Weighted clusters for the spin-1 Heisenberg model with single-ion anisotropy on the rectangular lattice, J = (1, 0.3), Δ = 1, D = 2

Spins 1 sit on the infinite rectangular lattice (a square lattice of coupled chains). Its 2D cell has one site (A), and A(1,0) is A shifted by (1,0) cells. Each cell's two bonds form two symmetry classes:
class 1, J₁ = 1: A–A(1,0) (making chains)
class 2, J₂ = 0.3: A–A(0,1) (making chains)
H = Σ J (SˣᵢSˣⱼ + SʸᵢSʸⱼ + Δ SᶻᵢSᶻⱼ) + D Σ (Sᶻᵢ)² counts each bond once, with Δ = 1, D = 2 and ħ = 1. Bound the ground-state energy per site, e.

Bounds are rounded outwards (lower ones down, upper ones up). Unless stated otherwise, gaps and percentages come from the printed numbers.

Let t₁, t₂ be the means of ⟨SˣSˣ + SʸSʸ⟩ over each class, z₁, z₂ those of ⟨SᶻSᶻ⟩ over each class and q that of ⟨(Sᶻ)²⟩ over the sites. Then e = t₁ + 0.3 t₂ + z₁ + 0.3 z₂ + 2q. One bond splits by its total Sᶻ, with levels −2, 1, −1, −1, 1, 1 in class 1; −0.6, 0.3, −0.3, −0.3, 0.3, 0.3 in class 2. (Sᶻ)² is 0 or 1. Term by term, e ≥ −2 − 0.6 = −2.6000.

Any state bounds e from above. These repeat a unit along the given cell vectors, perhaps with commuting or disjoint gates on top, so that interval arithmetic can evaluate them on the infinite lattice.
optimized unit | repeated by | e ≤
two unentangled spins | (1,1) (1,−1) | −0.4923
one 10-site cluster | (3,−1) (1,3) | −0.6496
one 10-site and one 4-site cluster joined by three 3-site gates | (4,−2) (1,3) | −0.6693

For Anderson's cluster bound, spread one cell's total couplings, 1 for t₁, 0.3 for t₂, 1 for z₁, 0.3 for z₂ and 2 for q, over the matching terms in a cluster, to make an operator W. Averaged over its symmetry copies, ⟨W⟩ = e in the ground state, so e ≥ λ for its lowest eigenvalue λ. The weights can be tuned, and other terms added with weights that cancel over equivalent places, since neither changes that average. These are five of 21 clusters tried with tuned weights, each the best trade-off of bound and simplicity in its size range, except III, picked as a weaker contrast:
I, a class-2 bond with two of its six neighbours: A, A(0,1), A(−1,0), A(1,0)
II, A with its four neighbours: A, A(0,1), A(0,−1), A(1,0), A(−1,0)
III, a class-1 bond with four of its six neighbours: A, A(1,0), A(0,1), A(0,−1), A(1,1), A(1,−1)
IV, A with its four neighbours and two further sites: A, A(0,1), A(0,−1), A(1,0), A(−1,0), A(2,0), A(−2,0)
V, A with its four neighbours and four further sites: A, A(0,1), A(0,−1), A(1,0), A(−1,0), A(2,0), A(−2,0), A(3,0), A(−3,0)

The table has certified lower bounds on e, with the number of free weights in brackets. The gap is from a row's best bound to the best trial state's energy, relative to 2.0026, that state's depth below the infinite-temperature energy 4/3.
cluster | sites | bonds by class | equal weights | tuned weights | added pair terms | added three-site terms | gap | seconds
I | 4 | 2+1 | −1.0280 | −0.8863 (2) | none free | none free | 11% | 0.4
II | 5 | 2+2 | −1.0709 | −0.8422 (2) | none free | none free | 8.6% | 0.9
III | 6 | 3+4 | −1.0829 | −1.0661 (3) | −1.0661 (4) | −1.0660 (11) | 20% | 2
IV | 7 | 4+2 | −0.9488 | −0.7867 (5) | −0.7804 (9) | −0.7801 (23) | 5.5% | 4
V | 9 | 6+2 | −0.9073 | −0.7718 (8) | −0.7660 (22) | not run | 4.8% | 13
On V, tuned weights close 57% of the gap from −0.9073 and added pair terms 2.4%. The 5 sites of II beat the 6 of III by 0.2238.

Number the sites of V from 1 to 9. Each row's terms share its weight evenly.
for | terms | equal weight | mean in a ground state of that W | tuned weight
t₁ | 1–4, 1–5 | 1/3 | −0.936 | 0.66
t₁ | 4–6, 5–7 | 1/3 | −1.024 | 0.31
t₁ | 6–8, 7–9 | 1/3 | −1.107 | 0.03
t₂ | 1–2, 1–3 | 0.3 | −0.942 | 0.3
z₁ | 1–4, 1–5 | 1/3 | −0.115 | 0.79
z₁ | 4–6, 5–7 | 1/3 | −0.153 | 0.08
z₁ | 6–8, 7–9 | 1/3 | −0.180 | 0.13
z₂ | 1–2, 1–3 | 0.3 | −0.101 | 0.3
q | 1 | 2/9 | 0.420 | 0.96
q | 2, 3 | 4/9 | 0.183 | 0.11
q | 4, 5 | 4/9 | 0.322 | 0.69
q | 6, 7 | 4/9 | 0.350 | 0.22
q | 8, 9 | 4/9 | 0.233 | 0.02
Equal weights let q be 0.183 on site 2 but 0.420 on the equivalent site 1. Tuning gives these two terms the weights 0.055 and 0.96, and both means become 0.322 in a mixture of the tuned W's lowest states. For total Sᶻ = 0, 1, 2, 3, 4, W's lowest levels are −0.7719, −0.7662, −0.7492, −0.6971, −0.5900, and no other sector goes below the least of them. With these rounded weights, interval Cholesky factorization proves W ≥ −0.7720, so e ≥ −0.7720. The table's −0.7718 comes from a separate certificate, with the weights tuned to seven decimals.

That optimum still tells apart operators that the lattice makes equivalent. Added terms equalize the sets (a) and (b) in turn, each the best of up to four tried, using three of the 14 further free weights.
set | added terms | mean just before its turn | weight
(a) | SˣSˣ + SʸSʸ on 1–6, 1–7 | 0.762 | −0.11
(a) | SˣSˣ + SʸSʸ on 4–5 | 0.828 | 0.08
(a) | SˣSˣ + SʸSʸ on 4–8, 5–9 | 0.783 | 0.03
(b) | SˣSˣ + SʸSʸ on 1–8, 1–9 | −0.712 | 0.07
(b) | SˣSˣ + SʸSʸ on 4–7, 5–6 | −0.759 | −0.07
The 13 earlier weights are now 0.81, 0.19, 0, 0.3, 0.78, 0.07, 0.15, 0.3, 1.23, 0.12, 0.46, 0.16, 0.03. With this rounding, W ≥ −0.7663, so e ≥ −0.7663, a gain of 0.0057. With unrounded weights, the two steps bring 72% and 28% of the gain. The table's −0.7660 comes from a separate certificate, with all 22 free weights tuned to seven decimals.

The best lower bound is the table's entry for V with added pair terms, whose certificate isn't printed. So −0.7660 ≤ e ≤ −0.6693, which is 0.1770 to 0.2737 below the unentangled state's −0.4923. Diagonalizing 10 sites with periods (3,−1) (1,3) gives an uncertified −0.7434.
uncertified mean | optimum of cluster V | best trial state | difference × coefficient in e
t₁ | −1.0092 | −1.0013 | 0.0079
t₂ | −0.8973 | −0.7003 | 0.0591
z₁ | −0.1157 | −0.1043 | 0.0114
z₂ | −0.0405 | −0.0025 | 0.0114
q | 0.3201 | 0.3236 | 0.0070
The last column adds up to 0.0968, which differs from cluster V's gap of 0.0967 owing to rounding.

Retuning cluster IV, without added terms, at other values of D gives these bounds, beside some of its uncertified means:
D | e ≥ | q
0.5 | −1.4067 | 0.51
1 | −1.1685 | 0.44
1.5 | −0.9626 | 0.38
2.5 | −0.6409 | 0.26
3 | −0.5249 | 0.20
4 | −0.3679 | 0.12
Used as a trial state at another D, the original ground state has energy e + (q)(D − 2), which can't be below that row's bound. Since e ≤ −0.6693, D = 4 gives q ≥ (−0.3679 + 0.6693)/2 ≥ 0.150 and D = 0.5 gives q ≤ (−1.4067 + 0.6693)/(−1.5) ≤ 0.492.